Freezing one spin at a time: a lower bound for a C₁₄H₁₄ dianion with one hexagon in the Hubbard model

The neutral parent is C₁₄H₁₄, with the SMILES C=CC=CC(C=C)=C1C=CC=CC1=C. Its 14 carbons, numbered in that order, have one π orbital each, and the 14 bonds are 1–2–…–7, 8–9–…–14, 5–8 and 8–13. The Hamiltonian is H = −t Σ hᵢⱼ + U Σ nᵢ↑nᵢ↓, where hᵢⱼ = Σσ (c†ᵢσ cⱼσ + h.c.) hops along a bond. Here t = 1 and U = 3, so energies are in units of t.

We bound E₀, the lowest energy of this finite lattice model with 16 π electrons, from below using only 14×14 matrices.

Bounds are rounded outwards (lower ones down, upper ones up), unless marked “about”. Gaps and percentages come from the printed numbers.

The Hückel levels are ±2.304, ±1.832, ±1.477, ±1.254, ±1, ±0.741 and ±0.173, so 16 free electrons close a shell below a gap of 0.568. Minimizing the one-body part and the interaction separately gives about −11.22. From above, the best determinant found, which breaks spin symmetry with |n↑ − n↓| up to 0.72, gives −3.706 and a matrix-product state of bond dimension 200 gives E₀ ≤ −5.412, a correlation energy of 1.706.

Every multiplet has a state with eight electrons of each spin. Write H = H↑ + H↓, where H↑ has the up spins' one-body terms and half of the interaction. The down electrons don't move in H↑ (a Falicov–Kimball model), so its minimum is found by freezing them on eight atoms, raising those by 1.5, and filling the lowest eight levels. H↓ has the same minimum. There are 3,003 patterns, and all were bounded in interval arithmetic in 0.4 s. These are the lowest eight and the highest two. A bond is cut if just one of its ends holds a frozen electron.

frozen on | equivalent patterns | bonds cut | moving electrons there | energy ≥
{2, 4, 6, 8, 9, 10, 11, 13} | 1 | 10 | 3.06 | −3.2676
{2, 4, 5, 6, 8, 9, 11, 13} | 1 | 9 | 3.04 | −3.2640
{2, 4, 6, 8, 9, 11, 12, 13} | 1 | 10 | 3.06 | −3.2507
{2, 4, 5, 6, 9, 10, 11, 13} | 1 | 10 | 3.05 | −3.2469
{2, 4, 6, 8, 10, 11, 12, 13} | 1 | 10 | 3.06 | −3.2353
{2, 3, 4, 6, 8, 9, 11, 13} | 1 | 10 | 3.06 | −3.2307
{2, 4, 5, 6, 9, 11, 12, 13} | 1 | 10 | 3.06 | −3.2276
{2, 4, 6, 8, 9, 10, 12, 13} | 1 | 10 | 3.06 | −3.2243
{1, 2, 3, 4, 6, 7, 13, 14} | 1 | 4 | 3.68 | −2.2674
{1, 2, 6, 7, 11, 12, 13, 14} | 1 | 4 | 3.79 | −2.2665

With {2, 4, 6, 8, 9, 10, 11, 13} frozen, the filled levels are −1.480, −1.141, −0.903, −0.376, −0.308, −0.154, 0.221 and 0.875, and the next is 1.819. Before rounding, the filled levels add up to the table's first energy, so E₀ ≥ 2×(−3.2676) = −6.5352. That closes 81% of the distance from −11.22 to the upper bound and leaves 66% of the correlation energy.

Nothing yet makes the frozen and the moving electrons share one density, as the two spins do at Sᶻ = 0 in any multiplet. Adding Σ wᵢ(nᵢ↑ − nᵢ↓) to H↑ and subtracting it from H↓ leaves H unchanged, and keeps the halves mirror images. A moving electron now pays wᵢ and a frozen one −wᵢ. The table gives densities per spin and atom for the pattern above, each rounded on its own, and tuned values of w, with w₁ = 0.

atom | frozen | moving | trial state | w
1 | 0 | 0.85 | 0.56 | 0
2 | 1 | 0.25 | 0.54 | −0.11
3 | 0 | 0.79 | 0.59 | −0.06
4 | 1 | 0.25 | 0.56 | −0.08
5 | 0 | 0.76 | 0.60 | −0.08
6 | 1 | 0.26 | 0.54 | −0.11
7 | 0 | 0.85 | 0.56 | −0.02
8 | 1 | 0.51 | 0.57 | −0.11
9 | 1 | 0.46 | 0.56 | −0.09
10 | 1 | 0.53 | 0.58 | −0.09
11 | 1 | 0.42 | 0.55 | −0.13
12 | 0 | 0.79 | 0.58 | −0.09
13 | 1 | 0.39 | 0.57 | −0.15
14 | 0 | 0.91 | 0.63 | 0.06

lowest patterns now | bonds cut | filled levels' sum ≥ | Σw over the pattern | energy ≥
{1, 2, 3, 4, 6, 8, 11, 14} | 9 | −3.4600 | −0.54 | −2.9200
{1, 2, 4, 6, 7, 8, 11, 14} | 10 | −3.4195 | −0.5 | −2.9195
{1, 3, 4, 5, 7, 8, 10, 14} | 9 | −3.2967 | −0.38 | −2.9167
{1, 3, 4, 6, 8, 9, 10, 12} | 10 | −3.5467 | −0.63 | −2.9167
{1, 3, 4, 5, 6, 8, 10, 14} | 8 | −3.3864 | −0.47 | −2.9164
{1, 3, 4, 5, 6, 8, 11, 14} | 8 | −3.4263 | −0.51 | −2.9163

So E₀ ≥ 2×(−2.9200) = −5.8400, and the gap shrinks by 62%, to 25% of the correlation energy. For other U and electron numbers N the same steps give:

U | N | a lowest pattern at w = 0 | bonds cut | E₀ ≥ | with tuned w | E₀ ≤ (determinant)
−4 | 16 | {1, 3, 5, 7, 8, 10, 12, 14} | 13 | −41.053 | −40.684 | −38.216
0.5 | 16 | {2, 4, 6, 8, 9, 10, 11, 13} | 10 | −15.180 | −14.992 | −14.901
2 | 16 | {2, 4, 6, 8, 9, 10, 11, 13} | 10 | −9.733 | −9.141 | −7.990
4 | 16 | {2, 4, 5, 6, 8, 9, 11, 13} | 9 | −3.607 | −2.882 | −0.133
8 | 16 | {2, 4, 5, 6, 8, 9, 11, 13} | 9 | 6.550 | 7.193 | 10.552
16 | 16 | {2, 3, 4, 5, 8, 9, 11, 13} | 7 | 23.853 | 24.422 | 27.571
3 | 14 | {1, 3, 5, 7, 9, 11, 13} | 14 | −10.690 | −10.690 | −8.233
3 | 18 | {2, 3, 5, 8, 9, 10, 11, 12, 13} | 5 | −1.369 | −0.489 | 1.438